The Ising ferromagnet in a field on a two-dimensional net with coordination 3, 5 and 6, from its Lee–Yang zeros

The infinite net has sites A, B and C in each cell (r₁,r₂). The bonds are A–A(0,1), A–B, A–C, A–C(−1,0), B–C, B–C(−1,0), C–C(0,1) and their translates, where a bare letter means cell 0. Relative to all spins up, each bond of unlike spins has weight u = e^(−2βJ) = 3/5, and each down spin z = e^(−2βh) = 1/3. Bound p = lim (ln Z)/N per site.

Bounds, including that on the zeros' angle, are rounded outwards (lower ones down, upper ones up). Gaps come from the printed numbers.

By Lee and Yang all zeros lie at z = e^(iθ), so p is the mean of g(x) = ½ ln(4/9 + (1/3)x) over x = 2 − 2cos θ in [0, 4], and g's derivatives alternate in sign. The cluster expansion p = Σ bₖzᵏ gives cₖ = ⟨cos kθ⟩ = −k bₖ, and then ⟨x⟩ = 2 − 2c₁, ⟨x²⟩ = 6 − 8c₁ + 2c₂, and so on.

A cell has one site of coordination 3, one site of coordination 5 and one site of coordination 6, seven bonds, two triangles and three four-rings. Expanding the density of down spins on Weitz's tree of self-avoiding walks gives, per cell of three sites:
3b₁ = u³ + u⁵ + u⁶, so c₁ ≈ −0.1135
3b₂ = (1/2)u⁶ + 2u⁷ − (1/2)u¹⁰ − 2u¹¹ − (3/2)u¹², so c₂ ≈ −0.04385
3b₃ = 3u⁸ + (4/3)u⁹ − 2u¹⁰ + 2u¹¹ − 2u¹² − 8u¹³ − 5u¹⁴ − (5/3)u¹⁵ + 3u¹⁶ + 7u¹⁷ + (10/3)u¹⁸, so c₃ ≈ −0.04185
3b₄ = 2u⁹ + 2u¹⁰ + (41/4)u¹² − 4u¹³ − 29u¹⁴ − 6u¹⁵ − 2u¹⁶ − 22u¹⁷ + 15u¹⁸ + 48u¹⁹ + (127/4)u²⁰ + 8u²¹ − 20u²² − 26u²³ − (35/4)u²⁴, so c₄ ≈ −0.03303
3b₅ = u¹⁰ + 2u¹¹ + 4u¹² + 25u¹³ − 3u¹⁴ − (304/5)u¹⁵ − 6u¹⁶ − 26u¹⁷ − 116u¹⁸ + 54u¹⁹ + 167u²⁰ + 52u²¹ + 138u²² + 147u²³ − 148u²⁴ − (1389/5)u²⁵ − 177u²⁶ − 14u²⁷ + 115u²⁸ + 99u²⁹ + (126/5)u³⁰, so c₅ ≈ −0.02945
The next cₖ are about −0.0279, −0.0258, −0.0245, −0.0231.

For k = 0, 1, …, the moments mₖ = ⟨xᵏ⟩ begin 1, 34796/15625, then about 6.82008, 22.9617, 80.8570, 292.300. The means of (4 − x)xᵏ begin 27704/15625, then about 2.08769, 4.31862, 10.9898, 31.1281. These means, and the rules and series below, use the unrounded cₖ.

A Gauss, Radau or Lobatto rule replaces the spectrum by a few weighted nodes with the same moments up to order K, fixing none, one or both ends of x's range as nodes. The others are the roots of a polynomial that is orthogonal under the weight which vanishes at those ends. The rule integrates a Hermite interpolant of g, whose remainder has one sign, so rules with a node at 0 give lower bounds and the others upper bounds.
K = 1: Lobatto gives 0.4433 g(0) + 0.5567 g(4) ≈ −0.180 + 0.160, so p ≥ −0.020.
   Gauss gives g(2.227), so p ≤ 0.086.
K = 2: Radau gives 0.2728 g(0) + 0.7272 g(3.063) ≈ −0.111 + 0.139, so p ≥ 0.028.
   Radau gives 0.62818 g(1.1775) + 0.3718 g(4) ≈ −0.0559 + 0.1070, so p ≤ 0.052.
K = 3: Lobatto gives 0.19096 g(0) + 0.52254 g(2.0686) + 0.2865 g(4) ≈ −0.07743 + 0.03285 + 0.08242, so p ≥ 0.0378.
   Gauss, from the roots of x² − 4.1776x + 2.4833, gives 0.4496 g(0.7177) + 0.5504 g(3.460) ≈ −0.0855 + 0.1290, so p ≤ 0.0435.
K = 4: Radau, from the roots of x² − 5.078x + 5.240, gives 0.14353 g(0) + 0.40433 g(1.441) + 0.45214 g(3.637) ≈ −0.0582 − 0.0158 + 0.1141, so p ≥ 0.0401.
   Radau, from the roots of x² − 3.1738x + 1.3014, gives 0.3457 g(0.4838) + 0.4256 g(2.690) + 0.2287 g(4) ≈ −0.0867 + 0.0625 + 0.0658, so p ≤ 0.0416.

Gaps are relative to the last row's midpoint, p ≈ 0.0409.
K | p ≥ | p ≤ | gap/p
5 | 0.04068 | 0.04110 | 1.0%
6 | 0.04084 | 0.04097 | 0.32%
7 | 0.040893 | 0.040928 | 0.086%
8 | 0.0409061 | 0.0409162 | 0.025%
9 | 0.0409099 | 0.0409130 | 0.0076%
These rules and 9 exact moments took 3 s. Up to K = 1 the lower rules don't beat the trivial p ≥ 0. The cluster expansion begins with about 0.037824 + 0.0024360 + 0.00051671 + 0.00010196 ≈ 0.04088. Over a range of z, until the bounds grow wide, K = 8 gives:
z | p ≥ | p ≤
1/10 | 0.011581 | 0.011582
1/4 | 0.029995 | 0.029997
1/3 | 0.040906 | 0.040917
1/2 | 0.06458 | 0.06495
3/4 | 0.102 | 0.114

The magnetization is M = ⟨(8/9)/(4/9 + (1/3)x)⟩. That function's derivatives have the opposite signs, so the K = 9 rules swap sides and give 0.910312 ≤ M ≤ 0.910371. The lowest node of the upper rule for p, x = 0.144, proves that zeros come within 0.382 radians of z = 1.